An acceptor in a spherical valence band

The Luttinger parameters are γ₁ = 1 and γ₂ = γ₃ = 0.25. With spin-3/2 matrices J, in effective atomic units, H = 0.8125p² − 0.25(p·J)² − 1/r. Enclose E, the lowest level with total angular momentum F = 5/2 and odd parity, in the 3D continuum.

Bounds are rounded outwards (lower ones down, upper ones up), and each ε up to which W ≥ 0 is proved is rounded down. Gaps and percentages come from the printed numbers.

The bands' inverse masses are 0.5 and 1.5. The kinetic energy is ½p·Gp for a 12×12 matrix G, whose symmetric choice has eigenvalues 0 (×4), 1.25 (×6) and 2.25 (×2). The momenta commute, so ½iε_abc J_c can be added to G_ab for free, which makes them 0.5 (×10) and 3.5 (×2).

The kinetic energy is at least 0.25p², and the sector's lowest Coulomb level has n = 2, so E ≥ −1/(2·0.5·2²) ≥ −0.2500. From above, the trial function r e^(−λr) with nℓ = 2p has ⟨H⟩ = 0.55λ² − 0.5λ, and λ = 0.45 gives E ≤ −0.1136.

To prove E ≥ ε, show that H − ε has no negative eigenvalue. For a share t of the kinetic energy, write H − ε = [t(p² + λ²)/2 − 1/r] + W. The bracket is diagonal in the Sturmians, which are Coulomb functions with the common exponent λ and ⟨1/r⟩ = 1. Its entries are tλn − 1, with n = radial nodes + ℓ + 1, so only the first few are negative. W is a sum of squares ‖Xψ‖². Projecting each Xψ on a few Sturmians can only lower it, and leaves a finite matrix (Bazley–Fox).

Take t = 0.49, λ = 0.81 and ε = −0.1608, so that W = ½p·(G − 0.49)p + 0.0000555. Drop the last term, which is positive. Let c₁ to c₈ be ψ's coefficients on (nℓ) = 2p, 3p, 4p, 4f, 5p, 5f, 6p, 6f. The bracket is nonnegative on all others, and on these it gives
  −0.2062c₁² + 0.1907c₂² + 0.5876c₃² + 0.5876c₄² + 0.9845c₅² + 0.9845c₆² + 1.3814c₇² + 1.3814c₈².
Projected on n ≤ 5, the term in p·(G − t)p adds
  0.4853(c₁ + 0.4548c₂ − 0.1144c₃ + 1.128c₄ − 0.2021c₅ + 0.4987c₆ − 0.1070c₇ + 0.2116c₈)²
  + 0.5618(c₂ + 0.4439c₃ − 0.07779c₄ − 0.4445c₅ + 1.097c₆ − 0.2352c₇ + 0.4652c₈)²
  + 0.5202(c₃ − 0.1753c₄ + 0.006162c₅ − 0.001620c₆ − 0.5299c₇ + 1.048c₈)²
  + 0.02590(c₄ + 0.2398c₆ − 0.05362c₈)²
  + 0.007535(c₅ − 0.2629c₆ + (2√7/7)c₇ − 0.5577c₈)²
  + 0.02047(c₆ + (√2/3)c₈)²
  + 0.002025(c₇)²
  + 0.01537(c₈)².
The sum has the diagonal 0.279, 0.853, 1.22, 1.25, 1.12, 1.80, 1.57, 2.12. Eliminating c₈ down to c₁ gives the pivots 2.12, 1.51, 1.74, 1.06, 1.22, 0.956, 0.505, 0.014. With no negative pivots, E ≥ −0.1608.

Now every square is projected on n ≤ N + 1. The upper bound is Rayleigh–Ritz's on n ≤ N, with its own λ, and both are checked in interval arithmetic.
N | functions | λ | t | lower | upper | gap/binding | seconds, given λ
2 | 1 | 0.8 | 0.498 | −0.1605 | −0.113 | 0.30 | 0.1
3 | 2 | 0.8 | 0.49 | −0.1597 | −0.113 | 0.30 | 0.1
4 | 4 | 0.8 | 0.49 | −0.15692 | −0.15534 | 0.010 | 0.2
6 | 8 | 0.8 | 0.48 | −0.15647 | −0.15614 | 0.0021 | 0.2
8 | 12 | 1.2 | 0.21 | −0.156334 | −0.156287 | 3.0e-4 | 0.2
11 | 18 | 1.2 | 0.21 | −0.1563081 | −0.1562968 | 7.2e-5 | 0.2
15 | 26 | 1.5 | 0.13 | −0.1563007 | −0.15629936 | 8.6e-6 | 0.2
21 | 38 | 1.5 | 0.13 | −0.15629977 | −0.156299586 | 1.2e-6 | 0.2
29 | 54 | 2 | 0.078 | −0.156299612 | −0.156299599 | 8.3e-8 | 0.3
The binding energy obeys 0.156299599 ≤ −E ≤ 0.156299612, and relative gaps use its lower end. The earlier lower bounds fall short of the best upper one by 60% (heaviest mass) and 2.9% (the worked projection).

At N = 11 and λ = 1.2, a small t leaves more Sturmians with tλn < 1, and a large t makes W ≥ 0 fail sooner:
t | 1/(tλ) | W ≥ 0 is proved up to ε = | lower
0.02 | 41.7 | −0.0144 | none found
0.05 | 16.7 | −0.0360 | none found
0.1 | 8.33 | −0.0720 | −0.156314
0.21 | 3.97 | −0.1512 | −0.1563081
0.35 | 2.38 | −0.2520 | −0.2521

The best Ritz function's moments (uncertified), with the first trial's in brackets, are ⟨1/r⟩ ≈ 0.313 (0.225), ⟨r⟩ ≈ 4.10 (5.56) and ⟨p²⟩ ≈ 0.515 (0.203). The weights of ℓ = 1 and 3 are 0.7841 and 0.2159.

Other levels, bounded the same way:
sector | level | lower | upper | level − E ≥ | ≤
F = 3/2, even | 1 | −0.64930 | −0.64926 | −0.49301 | −0.49296
F = 3/2, odd | 1 | −0.23405 | −0.23403 | −0.07776 | −0.07773
F = 5/2, even | 1 | −0.10229 | −0.10228 | 0.05400 | 0.05402

Varying a factor on γ₂ and γ₃:
factor | binding at least | at most
0.3 | 0.12440 | 0.12442
0.6 | 0.13082 | 0.13084
0.9 | 0.14732 | 0.14734
1 | 0.15629 | 0.15630